Delsarte–Yudin bounds for 76 particles on the sphere S² with the flat-topped repulsion exp(−(r/0.6)³)

N = 76 classical particles lie on the unit sphere in ℝ³, and r is the chord between two. The energy E sums exp(−(r/0.6)³) over all 2850 pairs, and E₀ is its minimum. Particles may coincide.

Bounds are rounded outwards (lower ones down, upper ones up). Gaps and the slack on the trial come from the printed bounds.

Write exp(−(r/0.6)³) as f(t), with t = x·y = 1 − r²/2. The zonal polynomials of S² are P₁ = t, P₂ = (3t² − 1)/2, P₃ = (5t³ − 3t)/2, P₄ = (35t⁴ − 30t² + 3)/8, P₅ = (63t⁵ − 70t³ + 15t)/8, … By the addition theorem, each structure factor S_k = 1 + (1/38) Σ_pairs P_k(t) is a sum of squares. For h = Σ c_k P_k,
E = 2888 c₀ − 38 h(1) + Σ_pairs (f − h) + 38 Σ_(k≥1) c_k S_k,
so E₀ ≥ 2888 c₀ − 38 h(1) if h ≤ f and c₁, c₂, … ≥ 0. Numerically f = 0.0812 + 0.215 P₁ + 0.276 P₂ + 0.257 P₃ + 0.181 P₄ + 0.0896 P₅ + 0.0165 P₆ − 0.0236 P₇ − 0.0342 P₈ − 0.0278 P₉ + … The negative P₇ term rules out h = f.

Linear programs find h, and interval arithmetic proves h ≤ f. The dual optimum (uncertified) gives a particle w partners at each contact point t, and its first negative S_k shows the least degree worth trying next. Up to degree 1 nothing beats h = 0 noticeably.
degree | t (w) with w ≥ 0.01 | f(t) | lower bound | next S_k ≤ −0.002 (k ≤ 30) | seconds
2 | −1 (18.7), 0.315 (56.3) | <10⁻¹², 0.001 | 1 | S₃ = −40 | 0.04
3 | −0.583 (37.5), 0.556 (37.5) | 5×10⁻¹², 0.021 | 29 | S₄ = −28 | 0.04
4 | −1 (8.3), −0.3 (38.4), 0.666 (28.3) | <10⁻¹², 4×10⁻⁹, 0.08 | 85.8 | S₅ = −29 | 0.06
5 | −0.786 (20.1), −0.048 (32.2), 0.701 (21.3), 1 (1.4) | <10⁻¹², 8×10⁻⁷, 0.118, 1 | 148.6 | S₆ = −17 | 0.06
7 | −1 (3.8), −0.657 (20.6), −0.004 (27), 0.653 (20.8), 1 (2.8) | <10⁻¹², <10⁻¹², 2×10⁻⁶, 0.069, 1 | 161.52 | S₉ = −0.45 | 0.06
9 | −1 (3.8), −0.655 (20.7), 0 (27), 0.655 (20.7), 1 (2.8) | <10⁻¹², <10⁻¹², 2×10⁻⁶, 0.07, 1 | 161.53 | S₁₀ = −3.1 | 0.06
12 | −0.999 (3.8), −0.663 (20), −0.105 (11.9), 0.069 (16.3), 0.659 (20.3), 1 (2.8) | <10⁻¹², <10⁻¹², 2×10⁻⁷, 8×10⁻⁶, 0.074, 1 | 162.13 | S₁₉ = −0.16 | 0.09
30 | −0.999 (3.8), …, −0.092 (12.7), 0.075 (15.2), 0.66 (20.3), 1 (2.8) | <10⁻¹², …, 3×10⁻⁷, 9×10⁻⁶, 0.075, 1 | 162.13 | – | 0.1

The best of 300 descents puts the particles on 20 sites, to within r = 0.02: 1 site holding 5, 14 sites holding 4 and 5 sites holding 3. Between sites t runs from −0.999 to 0.755. Its S_k start 0.021, 0.014, 0.0093, 0.046, 0.057, 0.89, 3.6, 19, 1.6. Its verified energy gives 162.13 ≤ E₀ ≤ 166.40. Random positions average 231.55, so the correlation energy (the amount that the upper bound saves) is 65.15. Relative to the correlation energy, the gap is 254% at degree 2, 211% at 3, 124% at 4, 27% at 5, 7.5% at 7, 7.5% at 9, 6.6% at 12 and 6.6% at 30.

A short certificate is exactly
h = 0.06905 + 0.1875 P₁ + 0.2441 P₂ + 0.2293 P₃ + 0.1619 P₄ + 0.0832 P₅ + 0.0249 P₆,
with h ≤ f proved on 28 subintervals. It has h(1) = 0.99995 against f(1) = 1, so E₀ ≥ 161.41. Its slack on the trial is 4.99. From unrounded values, the S_k supply 33.3% of that, including S₁ (3.0%), S₂ (2.6%), S₄ (5.6%), S₅ (3.6%) and S₆ (16.9%). The table shares out the rest, assigning the trial's pairs to the nearest local minimum of f − h.
t | P₁, P₂, P₃, P₄, P₅, P₆ | f | h | pairs | share of slack
−1 | −1, 1, −1, 1, −1, 1 | <10⁻¹² | −0.00005 | 144 | 2.3%
−0.657 | −0.657, 0.147, 0.277, −0.429, 0.286, 0.013 | <10⁻¹² | −0.00003 | 767 | 6.9%
−0.003 | −0.003, −0.5, 0.004, 0.375, −0.006, −0.312 | 2×10⁻⁶ | −0.00007 | 1040 | 21.0%
0.653 | 0.653, 0.14, −0.283, −0.429, −0.277, 0.025 | 0.06880 | 0.06879 | 790 | 36.4%
1 | 1, 1, 1, 1, 1, 1 | 1.00000 | 0.99995 | 109 | 0.1%

The same h gives E₀ ≥ 0.034525N² − 0.499975N for every N.
N | lower | trial's sites × occupancy | upper
74 | 152.06 | 13×4 + 7×3 + 1×1 | 157.05
75 | 156.70 | 15×4 + 5×3 | 161.41
76 | 161.41 | 1×5 + 14×4 + 5×3 | 166.40
77 | 166.20 | 2×5 + 13×4 + 5×3 | 171.53
78 | 171.05 | 18×4 + 2×3 | 175.81

Must particles come close? If all pairs have r ≥ r₀, h ≤ f is only needed there, and degree 30 gives E ≥ 162.90 for r₀ = 0.05, E ≥ 166.14 for r₀ = 0.1 and E ≥ 176.7 for r₀ = 0.2. The last exceeds the upper bound, so every ground state has a pair with r < 0.2.